Quantum free energy of a crystal with the fluorite structure at T = 1/2

An infinite crystal has lattice vectors (0, 2, 2), (2, 0, 2) and (2, 2, 0), with A of mass 1 at (0, 0, 0) and B of mass 3 at (1, 1, 1), (3, 3, 3). Each pair along a unit vector n has energy ½κ(n·(u − u′))² in its displacements, with κ = 3 at distance √3 and κ = 1 at distance 2. With ħ and Boltzmann's constant 1, bound W, the excess of the quantum over the classical free energy per mode.

Bounds are rounded outwards (lower ones down, upper ones up), and the gaps between them come from the printed numbers.

W is the mean of g = T ln(sinh y/y), y = √x, over the eigenvalues x = ω² of D, the matrix of force constants with each row divided by the mass of its site. As a sum of T ln(1 + x/ν²) over Matsubara frequencies ν, g(x) has derivatives of alternating sign. Since (a − b)² ≤ 2a² + 2b² for each spring, x is at most twice the highest ω² of one atom with the rest clamped, so x ≤ 16.

Site A has eight springs of 3 to mass 3, so its own block of D has eigenvalues 8, 8, 8 and it adds to tr D² 3×8² + 8×3 = 216.
Each of the two sites B has four springs of 3 to mass 1 and six springs of 1 to mass 3, so its own block of D has eigenvalues 2, 2, 2 and it adds to tr D² 3×2² + 4×3 + 6×1/9 = 74/3.

For k = 0, 1, …, the moments mₖ = ⟨xᵏ⟩ begin 1, 4, 796/27, 2320/9, 189604/81, 1737664/81, 431345344/2187. The means of (16 − x)xᵏ begin 12, 932/27, 5776/27, 144476/81, 16000, 319325504/2187.

A Gauss, Radau or Lobatto rule replaces the spectrum by a few weighted nodes with the same moments up to order K, fixing none, one or both ends of x's range as nodes. The others are the roots of a polynomial that is orthogonal under the weight which vanishes at those ends. The rule integrates a Hermite interpolant of g, whose remainder has one sign, so rules with a node at 0 give lower bounds and the others upper bounds.
K = 1: Lobatto gives (3/4) g(0) + (1/4) g(16), so W ≥ 0.240.
   Gauss gives g(4), so W ≤ 0.298.
K = 2: Radau gives (91/199) g(0) + (108/199) g(199/27), so W ≥ 0.2763.
   Radau gives (972/1063) g(233/81) + (91/1063) g(16) ≈ 0.20134 + 0.08219, so W ≤ 0.2836.
K = 3: Lobatto gives 0.4019 g(0) + 0.5682 g(1444/233) + 0.02991 g(16) ≈ 0 + 0.24925 + 0.02872, so W ≥ 0.2779.
   Gauss, from the roots of 2457x² − 25488x + 29516, gives 0.6538 g(1.328) + 0.3462 g(9.046) ≈ 0.06940 + 0.20961, so W ≤ 0.2791.
K = 4: Radau, from the roots of 22137x² − 241047x + 349999, gives 0.1098 g(0) + 0.558880 g(1.72539) + 0.331284 g(9.16348) ≈ 0 + 0.076184 + 0.202748, so W ≥ 0.278932.
   Radau, from the roots of 188025x² − 1916283x + 2160319, gives 0.645825 g(1.29084) + 0.352217 g(8.90080) + 0.001958 g(16) ≈ 0.066706 + 0.210386 + 0.001880, so W ≤ 0.278972.
K = 5: Lobatto, from the roots of 6480957x² − 70008492x + 98985839, gives 0.0995631 g(0) + 0.566246 g(1.67303) + 0.3339326 g(9.129156) + 0.000258238 g(16) ≈ 0 + 0.074959 + 0.203730 + 0.000248, so W ≥ 0.278937.
   Gauss, from the roots of 1037949x³ − 13276944x² + 36896923x − 23723900, gives 0.4571836 g(0.933912) + 0.2171196 g(2.66127) + 0.3256968 g(9.19633) ≈ 0.034535 + 0.044483 + 0.199924, so W ≤ 0.278942.

Gaps are relative to the last row's midpoint, W ≈ 0.279.
K | W ≥ | W ≤ | gap/W
6 | 0.27893973 | 0.27894053 | 0.00029%
7 | 0.27893994 | 0.27894011 | 6.1×10⁻⁵%
These rules and 12 exact moments took 1 s. The Wigner–Kirkwood series begins 1/3 − 199/2430 + 232/5103 − 47401/1530900 ≈ 0.2659. At K = 6, knowing only x ≤ 32 gives W ≤ 0.27894090, and having no ceiling W ≤ 0.27894153, which multiply the gap by 1.5 and 2.3.

Doubling the mass of every A changes the moments to 1, 8/3, 292/27, 52, 21628/81, …, and K = 7 then gives 0.19886183 ≤ W′ ≤ 0.19886185. The reduced isotopic partition-function ratio r per A has ln r = 9(W − W′)/T, so 1.4414056 ≤ ln r ≤ 1.4414091, where Bigeleisen and Mayer's first-order formula gives 2.00.